Local energies for the Bose–Hubbard model on a wheel with six spokes

The bonds ⟨ij⟩ are 1–2, 1–6, 1–7, 2–3, 2–7, 3–4, 3–7, 4–5, 4–7, 5–6, 5–7, 6–7. N bosons have H = −Σ t(bᵢ†bⱼ + bⱼ†bᵢ) + Σ U nᵢ(nᵢ − 1)/2. Enclose the lowest eigenvalue E₀ for
  (a) N = 2; t = 1; U = 6
  (b) N = 2; t = 2; U = 3
  (c) N = 2; t = 2; U = 6 on site 7 and 3 elsewhere

Bounds are rounded outwards (lower ones down, upper ones up). Percentages come from the rounded numbers as printed.

(a) Use the symmetric wavefunction ψ of the N positions, labelled by the sites' occupations. A hop from a site with n bosons then carries a factor n. No off-diagonal element is positive, so by Perron–Frobenius some ground state is nonnegative and has every symmetry. Up to the site permutations (1 2 3 4 5 6) and (1 3)(4 6), the amplitudes (with their weights) are ψ₁ on 2000000 (6), ψ₂ on 1100000 (12), ψ₃ on 1010000 (12), ψ₄ on 1001000 (6), ψ₅ on 1000001 (12), ψ₆ on 0000002 (1). The weight w counts the configurations that share an amplitude, times N!/Π nᵢ!. H is symmetric for the squared norm Σ wψ², and ⟨H⟩ = Σ wψ(Hψ)/Σ wψ². On the amplitudes, H acts as
  (Hψ)₁ = 6ψ₁ − 4ψ₂ − 2ψ₅
  (Hψ)₂ = −2ψ₁ − 2ψ₃ − 2ψ₅
  (Hψ)₃ = −2ψ₂ − 2ψ₄ − 2ψ₅
  (Hψ)₄ = −4ψ₃ − 2ψ₅
  (Hψ)₅ = −ψ₁ − 2ψ₂ − 2ψ₃ − ψ₄ − 2ψ₅ − ψ₆
  (Hψ)₆ = −12ψ₅ + 6ψ₆
The row sums are 0, −6, −6, −6, −9, −6, so E₀ ≥ −9 (Gershgorin).

For any positive ψ, the lowest level is a weighted average of the entry-by-entry ratios Hψ/ψ, as the overlap of ψ with that nonnegative ground state shows. So the least ratio is a lower bound (Barta), while ⟨H⟩ is an upper bound. ψ = (2, 2, 2, 2, 3, 3) gives Hψ = (−2, −14, −14, −14, −21, −18), with ratios −1, −7, −7, −7, −7, −6. The least gives E₀ ≥ −7, and ⟨H⟩ = (−24 − 336 − 336 − 168 − 756 − 54)/(24 + 48 + 48 + 24 + 108 + 9) = −186/29 ≤ −6.4137.

ψ = (7, 12, 14, 14, 19, 18) gives Hψ = (−44, −80, −90, −94, −129, −120), with ratios of about −6.29, −6.67, −6.43, −6.71, −6.79, −6.67. The least gives E₀ ≥ −129/19 ≥ −6.7895, and ⟨H⟩ = (−1848 − 11520 − 15120 − 7896 − 29412 − 2160)/(294 + 1728 + 2352 + 1176 + 4332 + 324) = −1618/243 ≤ −6.6584.

ψ = (30, 52, 59, 61, 84, 80) gives Hψ = (−196, −346, −394, −404, −561, −528), with ratios of about −6.53, −6.65, −6.68, −6.62, −6.68, −6.6. The least gives E₀ ≥ −187/28 ≥ −6.6786, and ⟨H⟩ = (−35280 − 215904 − 278952 − 147864 − 565488 − 42240)/(5400 + 32448 + 41772 + 22326 + 84672 + 6400) ≤ −6.6611.

Hence −6.6786 ≤ E₀ ≤ −6.6611, a gap of 0.26% of the trial energy's depth below the best unsymmetrized configuration (at 0). Numerically (uncertified) E₀ ≈ −6.6613, so the lower bound has 99% of the slack.

(b) Now
  (Hψ)₁ = 3ψ₁ − 8ψ₂ − 4ψ₅
  (Hψ)₂ = −4ψ₁ − 4ψ₃ − 4ψ₅
  (Hψ)₃ = −4ψ₂ − 4ψ₄ − 4ψ₅
  (Hψ)₄ = −8ψ₃ − 4ψ₅
  (Hψ)₅ = −2ψ₁ − 4ψ₂ − 4ψ₃ − 2ψ₄ − 4ψ₅ − 2ψ₆
  (Hψ)₆ = −24ψ₅ + 3ψ₆
The row sums are −9, −12, −12, −12, −18, −21, so E₀ ≥ −21.

ψ = (2, 2, 2, 2, 3, 4) gives Hψ = (−22, −28, −28, −28, −44, −60), with ratios of about −11, −14, −14, −14, −14.67, −15. The least gives E₀ ≥ −15, and ⟨H⟩ = (−264 − 672 − 672 − 336 − 1584 − 240)/(24 + 48 + 48 + 24 + 108 + 16) = −942/67 ≤ −14.0597.

ψ = (6, 7, 7, 7, 11, 16) gives Hψ = (−82, −96, −100, −100, −158, −216), with ratios of about −13.67, −13.71, −14.29, −14.29, −14.36, −13.5. The least gives E₀ ≥ −158/11 ≥ −14.3637, and ⟨H⟩ = (−2952 − 8064 − 8400 − 4200 − 20856 − 3456)/(216 + 588 + 588 + 294 + 1452 + 256) ≤ −14.1213.

ψ = (28, 33, 35, 35, 54, 76) gives Hψ = (−396, −468, −488, −496, −766, −1068), with ratios of about −14.14, −14.18, −13.94, −14.17, −14.19, −14.05. The least gives E₀ ≥ −383/27 ≥ −14.1852, and ⟨H⟩ = (−66528 − 185328 − 204960 − 104160 − 496368 − 81168)/(4704 + 13068 + 14700 + 7350 + 34992 + 5776) ≤ −14.1272.

Hence −14.1852 ≤ E₀ ≤ −14.1272, a gap of 0.41% of the trial energy's depth below the best unsymmetrized configuration (at 0). Numerically E₀ ≈ −14.1277, so the lower bound has over 99% of the slack.

(c) Now
  (Hψ)₁ = 3ψ₁ − 8ψ₂ − 4ψ₅
  (Hψ)₂ = −4ψ₁ − 4ψ₃ − 4ψ₅
  (Hψ)₃ = −4ψ₂ − 4ψ₄ − 4ψ₅
  (Hψ)₄ = −8ψ₃ − 4ψ₅
  (Hψ)₅ = −2ψ₁ − 4ψ₂ − 4ψ₃ − 2ψ₄ − 4ψ₅ − 2ψ₆
  (Hψ)₆ = −24ψ₅ + 6ψ₆
The row sums are −9, −12, −12, −12, −18, −18, so E₀ ≥ −18.

ψ = (2, 2, 2, 2, 3, 4) gives Hψ = (−22, −28, −28, −28, −44, −48), with ratios of about −11, −14, −14, −14, −14.67, −12. The least gives E₀ ≥ −44/3 ≥ −14.6667, and ⟨H⟩ = (−264 − 672 − 672 − 336 − 1584 − 192)/(24 + 48 + 48 + 24 + 108 + 16) = −930/67 ≤ −13.8805.

ψ = (5, 6, 6, 6, 9, 11) gives Hψ = (−69, −80, −84, −84, −128, −150), with ratios of about −13.8, −13.33, −14, −14, −14.22, −13.64. The least gives E₀ ≥ −128/9 ≥ −14.2223, and ⟨H⟩ = (−2070 − 5760 − 6048 − 3024 − 13824 − 1650)/(150 + 432 + 432 + 216 + 972 + 121) ≤ −13.9371.

ψ = (16, 19, 20, 20, 30, 36) gives Hψ = (−224, −264, −276, −280, −420, −504), with ratios of about −14, −13.89, −13.8, −14, −14, −14. The least gives E₀ ≥ −14, and ⟨H⟩ = (−21504 − 60192 − 66240 − 33600 − 151200 − 18144)/(1536 + 4332 + 4800 + 2400 + 10800 + 1296) ≤ −13.9437.

Hence −14 ≤ E₀ ≤ −13.9437, a gap of 0.40% of the trial energy's depth below the best unsymmetrized configuration (at 0). Numerically E₀ ≈ −13.9442, so the lower bound has over 99% of the slack.